Proving Temple's hypothesis for ¹Σ⁺, ³Σ⁺ and ³Π in LiHeH₂⁵⁺ (line, R = 1.25 bohr)

Two electrons move in the continuum around fixed nuclei: He, Li, H(1) and H(2) lie on a line in that order, with spacing R, where R = 1.25. In atomic units Ĥ = h₁ + h₂ + 1/r₁₂, with h = −∇²/2 − 2/r_He − 3/r_Li − 1/r_H(1) − 1/r_H(2). Energies omit the nuclear repulsion, 1/1.25 + 3/1.25 + 6/1.25 + 2/2.5 + 3/2.5 + 2/3.75 ≈ 10.533. The point group is C∞v, of whose rotations about the z axis only multiples of 45° are used to sort the states. In each of the sectors ¹Σ⁺ (totally symmetric), ³Σ⁺ and ³Π (transforming like x), the levels are E₀ ≤ E₁ ≤ …, with each multiplet counted once. How much repulsion must a bound on E₁ keep for Temple's inequality to bound E₀?

Bounds are rounded outwards (lower ones and ρ down, upper ones up). Gaps and widths come from the printed numbers, and the gaps are rounded up.

For a normalized ψ of K symmetrized correlated Gaussians, λ = ⟨Ĥ⟩ is an upper bound and r = (Ĥ − λ)ψ is the residual. If λ < ρ ≤ E₁, then (Ĥ − E₀)(Ĥ − ρ) ≥ 0, which gives Temple's E₀ ≥ λ − ‖r‖²/(ρ − λ). Even with half its kinetic energy, h is certified to stay above −13.2. So with T the electrons' kinetic energy and any s > 0, Ĥ + c ≥ (T + s)/2 for c = 26.4 + s/2. Dividing the product by Ĥ + c discounts the residual's short wavelengths, and gives the weighted bound E₀ ≥ λ − μ(ρ + c)/(ρ − λ) for a certified μ ≥ 2⟨r|(T + s)⁻¹|r⟩. Both norms are rounded up far enough to cover the rounding of λ.

The states of h below −1.12 are counted by the eigenvalues above 1 of its Birman–Schwinger kernel. Expanding that in 2024 Sturmians, with a bound on the rest, shows that eigenvalue number 32 is at most 0.975, so there are only 31: 11×σ + 6×π + 3×δ + φ. Gaussian orbitals |i⟩ approximate those, and 6×σ + 3×π + δ more, marked °, allow for correlation. Bounds on their residuals prove h ≥ Σ eᵢ|i⟩⟨i| − 1.12(1 − P), where P projects on all 45. These are the main ones used below, with their radius about the centre of charge, their mean inverse distance from each kind of centre (which shows where they sit) and their e:

orbital | √⟨r²⟩ | ⟨1/r_He⟩ | ⟨1/r_Li⟩ | ⟨1/r_H(1)⟩ | ⟨1/r_H(2)⟩ | e
1σ | 0.633 | 0.86 | 2.95 | 0.79 | 0.39 | −7.336
2σ | 1.46 | 2.03 | 1.00 | 0.54 | 0.31 | −4.819
3σ | 1.51 | 0.54 | 0.92 | 1.42 | 0.76 | −3.772
1π | 1.39 | 0.69 | 0.95 | 0.62 | 0.37 | −3.335
4σ | 2.0 | 0.55 | 0.72 | 0.60 | 0.62 | −2.646
5σ | 2.2 | 0.60 | 0.66 | 0.73 | 0.81 | −2.456
2π | 2.0 | 0.59 | 0.59 | 0.60 | 0.43 | −2.340
6σ | 2.8 | 0.70 | 0.55 | 0.37 | 0.35 | −2.066
3π | 2.7 | 0.44 | 0.55 | 0.43 | 0.36 | −1.872
4π | 2.8 | 0.43 | 0.42 | 0.43 | 0.42 | −1.582
5π | 3.7 | 0.35 | 0.37 | 0.37 | 0.30 | −1.364
8π° | 2.4 | 0.60 | 0.80 | 0.75 | 0.40 | −0.553
16σ° | 2.3 | 1.59 | 1.62 | 0.51 | 0.37 | −0.066

Without repulsion a configuration has its bare energy, the sum of its e. A state with an electron outside P is only known to lie above −7.336 − 1.12 = −8.456, a ceiling on every bound from these orbitals. Bazley's projection restores part of the repulsion: by Cauchy–Schwarz, 1/r₁₂ is at least the operator that is (Q r₁₂ Q)⁻¹ on a set Q of configurations and 0 elsewhere, so that replacement lowers every level. A bound is set either by an eigenvalue of the matrix inside Q or by something left outside. Q starts from the lowest two configurations. Each later step adds the lowest one outside if that holds the bound down, and otherwise the one that gains most at that step. The first few give a certificate: with their bare energies D on a diagonal and a rounded matrix M ≥ Q r₁₂ Q, completing squares in D + M⁻¹ − x leaves as many negative ones as there are eigenvalues below x. That is done with the exact M⁻¹ and shown rounded, without terms under 0.0005, and rounding M and x can leave it a little below the table's row for the same configurations. The conclusions use each table's last row, and not these short certificates. Each table also shows how far below λ the two bounds on E₀ fall with that ρ, rounded up.

¹Σ⁺ has 17·18/2 (σ⊗σ) + 9·10/2 (π⊗π) + 4·5/2 (δ⊗δ) + 1·2/2 (φ⊗φ) = 209 configurations. With K = 256 (52 s), λ = −12.9912387, ‖r‖² = 0.343, s = 5, c = 28.9 and μ = 4.00×10⁻⁶.

added to Q | its bare energy | ρ set by | ρ | ρ − λ | Temple gap | weighted gap
nothing |  | 1σ 2σ | −12.155 | 0.8362387 | 0.411 | 0.0000801
(1σ)² | −7.336 − 7.336 = −14.672 | 1σ 2σ | −12.155 | 0.8362387 | 0.411 | 0.0000801
1σ 2σ | −7.336 − 4.819 = −12.155 | Q's matrix | −11.321 | 1.6702387 | 0.206 | 0.0000421
1σ 6σ | −7.336 − 2.066 = −9.402 | Q's matrix | −11.304 | 1.6872387 | 0.204 | 0.0000418
1σ 5σ | −7.336 − 2.456 = −9.792 | Q's matrix | −11.291 | 1.7002387 | 0.202 | 0.0000415
(2σ)² | −4.819 − 4.819 = −9.638 | Q's matrix | −11.281 | 1.7102387 | 0.201 | 0.0000413
1σ 16σ° | −7.336 − 0.066 = −7.402 | Q's matrix | −11.272 | 1.7192387 | 0.200 | 0.0000411
all 209 |  | Q's matrix | −11.195 | 1.7962387 | 0.191 | 0.0000395

Dropping the repulsion already gives ρ > λ. For the first three, with x = −11.305:

rows of M | rows of M⁻¹, to four decimals | diagonal of D + M⁻¹ − x
0.747  −0.140  −0.049 | 1.3721  0.1633  0.0426 | −1.9949
−0.140  1.242  −0.253 | 0.1633  0.8412  0.0866 | −0.0088
−0.049  −0.253  2.551 | 0.0426  0.0866  0.4014 | 2.3044

The quadratic form is about 2.304(v₃ + 0.018v₁ + 0.038v₂)² − 1.996(v₁ − 0.081v₂)² + 0.0011v₂². Outside Q nothing is below 1σ 3σ at −11.108, so E₁ ≥ −11.305, against the table's −11.304.

³Σ⁺ has 17·16/2 (σ⊗σ) + 9·8/2 (π⊗π) + 4·3/2 (δ⊗δ) = 178 configurations. With K = 256 (52 s), λ = −11.365981, ‖r‖² = 0.336, s = 5, c = 28.9 and μ = 7.64×10⁻⁶.

added to Q | its bare energy | ρ set by | ρ | ρ − λ | Temple gap | weighted gap
nothing |  | 1σ 3σ | −11.108 | 0.257981 | 1.31 | 0.000527
1σ 2σ | −7.336 − 4.819 = −12.155 | 1σ 3σ | −11.108 | 0.257981 | 1.31 | 0.000527
1σ 3σ | −7.336 − 3.772 = −11.108 | Q's matrix | −10.503 | 0.862981 | 0.390 | 0.000163
1σ 5σ | −7.336 − 2.456 = −9.792 | Q's matrix | −10.490 | 0.875981 | 0.384 | 0.000161
2σ 3σ | −4.819 − 3.772 = −8.591 | Q's matrix | −10.486 | 0.879981 | 0.382 | 0.000160
1σ 6σ | −7.336 − 2.066 = −9.402 | Q's matrix | −10.482 | 0.883981 | 0.381 | 0.000160
3σ 5σ | −3.772 − 2.456 = −6.228 | Q's matrix | −10.479 | 0.886981 | 0.379 | 0.000159
all 178 |  | Q's matrix | −10.446 | 0.919981 | 0.366 | 0.000154

Dropping the repulsion already gives ρ > λ. For the first three, with x = −10.491:

rows of M | rows of M⁻¹, to four decimals | diagonal of D + M⁻¹ − x
1.415  −0.006  0.151 | 0.7121  −0.0083  −0.0506 | −0.9519
−0.006  1.653  −0.354 | −0.0083  0.6268  0.1023 | 0.0098
0.151  −0.354  2.182 | −0.0506  0.1023  0.4784 | 1.1774

The quadratic form is about 1.177(v₃ − 0.043v₁ + 0.087v₂)² − 0.954(v₁ + 0.004v₂)² + 0.0010v₂². Outside Q nothing is below 1σ 4σ at −9.982, so E₁ ≥ −10.491, against the table's −10.490.

³Π has 17·9 (σ⊗π) + 9·4 (π⊗δ) + 4·1 (δ⊗φ) = 193 configurations. With K = 256 (90 s), λ = −9.886460, ‖r‖² = 0.275, s = 5, c = 28.9 and μ = 2.38×10⁻⁵. This ψ also reaches ³Φ, which Bazley's bound puts above −8.456.

added to Q | its bare energy | ρ set by | ρ | ρ − λ | Temple gap | weighted gap
nothing |  | 1σ 2π | −9.676 | 0.210460 | 1.31 | 0.002174
1σ 1π | −7.336 − 3.335 = −10.671 | 1σ 2π | −9.676 | 0.210460 | 1.31 | 0.002174
1σ 2π | −7.336 − 2.340 = −9.676 | 1σ 3π | −9.208 | 0.678460 | 0.406 | 0.000691
1σ 3π | −7.336 − 1.872 = −9.208 | Q's matrix | −9.173 | 0.713460 | 0.386 | 0.000659
1σ 5π | −7.336 − 1.364 = −8.700 | Q's matrix | −9.161 | 0.725460 | 0.380 | 0.000648
1σ 8π° | −7.336 − 0.553 = −7.889 | Q's matrix | −9.150 | 0.736460 | 0.374 | 0.000639
1σ 4π | −7.336 − 1.582 = −8.918 | Q's matrix | −9.149 | 0.737460 | 0.373 | 0.000638
all 193 |  | Q's matrix | −9.136 | 0.750460 | 0.367 | 0.000627

Dropping the repulsion already gives ρ > λ. For the first three, with x = −9.174:

rows of M | rows of M⁻¹, to four decimals | diagonal of D + M⁻¹ − x
1.435  −0.019  −0.377 | 0.7245  0.0004  0.1051 | −0.7725
−0.019  1.988  0.124 | 0.0004  0.5045  −0.0240 | 0.0025
−0.377  0.124  2.599 | 0.1051  −0.0240  0.4012 | 0.3672

The quadratic form is about −0.773(v₁ − 0.136v₃)² + 0.381(v₃ − 0.063v₂)² + 0.0010v₂². Outside Q nothing is below 1σ 4π at −8.918, so E₁ ≥ −9.174, against the table's −9.173.

Below, E₀ is enclosed by λ and the smallest gap. Separate Ritz calculations bound E₁ from above. The width of E₀'s enclosure is given relative to the ionization energy (the ion's ground energy, from a separate trial function, less this level's upper bound: −7.332 + 12.991 = 5.659 for ¹Σ⁺, −7.332 + 11.365 = 4.033 for ³Σ⁺, −7.332 + 9.886 = 2.554 for ³Π).

sector | leading configurations of E₀ → E₁ (uncertified) | E₀ | width | E₁ | E₁ − E₀
¹Σ⁺ | (1σ)² (96%) → 1σ 2σ (95%) | [−12.9912782, −12.9912387] | 0.00070% | [−11.195, −11.143] | [1.796, 1.849]
³Σ⁺ | 1σ 2σ (99%) → 1σ 3σ (97%) | [−11.366135, −11.365981] | 0.0038% | [−10.446, −10.432] | [0.919, 0.935]
³Π | 1σ 1π (97%) → 1σ 2π (96%) | [−9.887087, −9.886460] | 0.025% | [−9.136, −9.122] | [0.750, 0.766]

The second Ritz value of ψ's Gaussians, −10.430 in ³Σ⁺ and −9.119 in ³Π, is above E₁ and would be a false ρ. The lowest triplet is ³Σ⁺, as the same methods give ³Π ≥ −9.887087, ³Δ ≥ −8.836 and at least −8.456 in every other sector.